A sum of squares for the ionic Hubbard model on a star with three arms

The operator cᵢσ removes an electron of spin σ, with nᵢσ = c†ᵢσcᵢσ and nᵢ = nᵢ↑ + nᵢ↓. Summing over both spins, over all sites and over the bonds 1–2, 1–3, 1–4, H = −Σ t(c†ᵢσcⱼσ + h.c.) + Σ U nᵢ↑nᵢ↓ + Σ ε nᵢ. There are N particles. Enclose the lowest eigenvalue E₀ for
  t = 1; U = 2; ε = 1 on site 1 and 0 elsewhere; N = 5

Bounds are rounded outwards (lower ones down, upper ones up). Unless stated otherwise, percentages come from the rounded numbers as printed.

The aim is to write the energy as a constant plus squares A†A, whose means cannot be negative. H is unchanged by complex conjugation, ↑ ↔ ↓ and the site permutations (2 3 4) and (2 3). Average the ground state over the group that these generate, and write ≃ between operators that then have equal means. Then H ≃ 2n₁↑ − 12c†₁↑c₂↑ + 2n₁↑n₁↓ + 6n₂↑n₂↓. Take
  A₁ = 5c₁↑ − 3c₂↑ − 3c₃↑ − 4c₄↑ + 2n₁↓c₁↑ − n₂↓c₂↑ − n₃↓c₃↑
    A₁†A₁ = 25n₁↑ + 9n₂↑ + 9n₃↑ + 16n₄↑ + 24n₁↑n₁↓ + 7n₂↑n₂↓ + 7n₃↑n₃↓ − (15c†₁↑c₂↑ + 15c†₁↑c₃↑ + 20c†₁↑c₄↑ − 9c†₂↑c₃↑ − 12c†₂↑c₄↑ − 12c†₃↑c₄↑ + 6n₁↓c†₁↑c₂↑ + 6n₁↓c†₁↑c₃↑ + 8n₁↓c†₁↑c₄↑ + 5n₂↓c†₁↑c₂↑ − 3n₂↓c†₂↑c₃↑ − 4n₂↓c†₂↑c₄↑ + 5n₃↓c†₁↑c₃↑ − 3n₃↓c†₂↑c₃↑ − 4n₃↓c†₃↑c₄↑ + 2n₁↓n₂↓c†₁↑c₂↑ + 2n₁↓n₃↓c†₁↑c₃↑ − n₂↓n₃↓c†₂↑c₃↑ + h.c.) ≃ 25n₁↑ + 34n₂↑ − 100c†₁↑c₂↑ + 66c†₂↑c₃↑ + 24n₁↑n₁↓ + 14n₂↑n₂↓ − 40n₁↑c†₁↓c₂↓ − 20n₂↑c†₁↓c₂↓ + 28n₂↑c†₂↓c₃↓ − 8n₁↑n₂↑c†₁↓c₂↓ + 2n₂↑n₃↑c†₂↓c₃↓
  A₂ = 7c†₁↑ + 3c†₂↑ + 3c†₃↑ + 4c†₄↑ − 2n₁↓c†₁↑ + n₂↓c†₂↑ + n₃↓c†₃↑
    A₂†A₂ = 83 − 49n₁↑ − 24n₁↓ − 9n₂↑ + 7n₂↓ − 9n₃↑ + 7n₃↓ − 16n₄↑ + 24n₁↑n₁↓ − 7n₂↑n₂↓ − 7n₃↑n₃↓ − (21c†₁↑c₂↑ + 21c†₁↑c₃↑ + 28c†₁↑c₄↑ + 9c†₂↑c₃↑ + 12c†₂↑c₄↑ + 12c†₃↑c₄↑ − 6n₁↓c†₁↑c₂↑ − 6n₁↓c†₁↑c₃↑ − 8n₁↓c†₁↑c₄↑ + 7n₂↓c†₁↑c₂↑ + 3n₂↓c†₂↑c₃↑ + 4n₂↓c†₂↑c₄↑ + 7n₃↓c†₁↑c₃↑ + 3n₃↓c†₂↑c₃↑ + 4n₃↓c†₃↑c₄↑ − 2n₁↓n₂↓c†₁↑c₂↑ − 2n₁↓n₃↓c†₁↑c₃↑ + n₂↓n₃↓c†₂↑c₃↑ + h.c.) ≃ 83 − 73n₁↑ − 20n₂↑ − 140c†₁↑c₂↑ − 66c†₂↑c₃↑ + 24n₁↑n₁↓ − 14n₂↑n₂↓ + 40n₁↑c†₁↓c₂↓ − 28n₂↑c†₁↓c₂↓ − 28n₂↑c†₂↓c₃↓ + 8n₁↑n₂↑c†₁↓c₂↓ − 2n₂↑n₃↑c†₂↓c₃↓
  A₃ = 2n₁↓ − n₃↑ (a G condition, as squares of one-body operators are called)
    A₃² = 4n₁↓ + n₃↑ − 4n₁↓n₃↑ ≃ 4n₁↑ + n₂↑ − 4n₁↑n₂↓
  A₄ = c†₁↑c†₃↓ + 6c†₃↑c†₃↓ (a Q condition, as squares of pairs c†c† are called)
    A₄†A₄ = 37 − n₁↑ − 36n₃↑ − 37n₃↓ + n₁↑n₃↓ + 36n₃↑n₃↓ − (6c†₁↑c₃↑ − 6n₃↓c†₁↑c₃↑ + h.c.) ≃ 37 − n₁↑ − 73n₂↑ − 12c†₁↑c₂↑ + n₁↑n₂↓ + 36n₂↑n₂↓ + 12n₂↑c†₁↓c₂↓
  (Σn − 5) ≃ −5 + 2n₁↑ + 6n₂↑, whose mean is 0
Let W = 2A₁†A₁ + 2A₂†A₂ + 2A₃² + 8A₄†A₄ + 93(Σn − 5), and compare it with the energy term by term:
operator | coefficient in W | in 48H
c†₁↑c₂↑ | 2·(−100) + 2·(−140) + 8·(−12) = −576 | −576
n₁↑n₁↓ | 2·24 + 2·24 = 96 | 96
n₂↑n₂↓ | 2·14 + 2·(−14) + 8·36 = 288 | 288
n₁↑ | 2·25 + 2·(−73) + 2·4 + 8·(−1) + 93·2 = 90 | 96
n₂↑c†₁↓c₂↓ | 2·(−20) + 2·(−28) + 8·12 = 0 | 0
n₂↑ | 2·34 + 2·(−20) + 2 + 8·(−73) + 93·6 = 4 | 0
c†₂↑c₃↑ | 2·66 + 2·(−66) = 0 | 0
n₁↑c†₁↓c₂↓ | 2·(−40) + 2·40 = 0 | 0
n₂↑c†₂↓c₃↓ | 2·28 + 2·(−28) = 0 | 0
n₁↑n₂↑c†₁↓c₂↓ | 2·(−8) + 2·8 = 0 | 0
n₂↑n₃↑c†₂↓c₃↓ | 2·2 + 2·(−2) = 0 | 0
n₁↑n₂↓ | 2·(−4) + 8 = 0 | 0
1 | 2·83 + 8·37 + 93·(−5) = −3 | 0
So 48H ≃ W + 3 + 6n₁↑ − 4n₂↑. As ⟨W⟩ ≥ 0 and products of n's have means in [0, 1] and the other terms in [−½, ½], E₀ ≥ (3 − 4)/48 = −1/48 ≥ −0.0209.

For an upper bound, take the state (unnormalized; a ket lists its sites' occupations 0, ↑, ↓ or 2, and its own creation operators stand in the order of those sites, ↑ before ↓):
  2|22↑0⟩ − 2|220↑⟩ + 2|2↑↓↑⟩ − 3|2↓↑↑⟩ − 2|↑2↑↓⟩ − 4|↑2↓↑⟩ − 4|↑↓2↑⟩ + 3|↑↓↑2⟩ + 6|↓2↑↑⟩ + 4|↓↑2↑⟩ − 5|022↑⟩ + 4|02↑2⟩ on sites 1, 2, 3 and 4, with ⟨c†₁↑c₂↑⟩ = ⟨c†₁↓c₃↓⟩ = 50/159, ⟨c†₁↓c₂↓⟩ = 28/159, ⟨c†₁↑c₃↑⟩ = 40/159, ⟨c†₁↑c₄↑⟩ = 20/159, ⟨c†₁↓c₄↓⟩ = 37/159, ⟨n₁↑n₁↓⟩ = 7/53, ⟨n₂↑n₂↓⟩ = 35/53, ⟨n₃↑n₃↓⟩ = 19/53, ⟨n₄↑n₄↓⟩ = 25/159, ⟨n₁↑⟩ = 22/53, ⟨n₁↓⟩ = 73/159
This gives −4·(50/159) − 2·(28/159) − 2·(40/159) − 2·(20/159) − 2·(37/159) = −150/53 from the hopping, 2·(7/53) + 2·(35/53) + 2·(19/53) + 2·(25/159) = 416/159 from the interaction and 22/53 + 73/159 = 139/159 from the site terms. So ⟨H⟩ = 35/53 ≤ 0.6604.

Hence −0.0209 ≤ E₀ ≤ 0.6604, a gap of 24% of the energy that the trial state gains by hopping (2.830). Numerically (uncertified) E₀ ≈ 0.2945, so the upper bound has 54% of the slack. Of the unrounded lower bound's slack in the ground state, in shares rounded to add up, the squares in turn hold 26%, 6%, 16%, 25%, and the leftover terms 27%.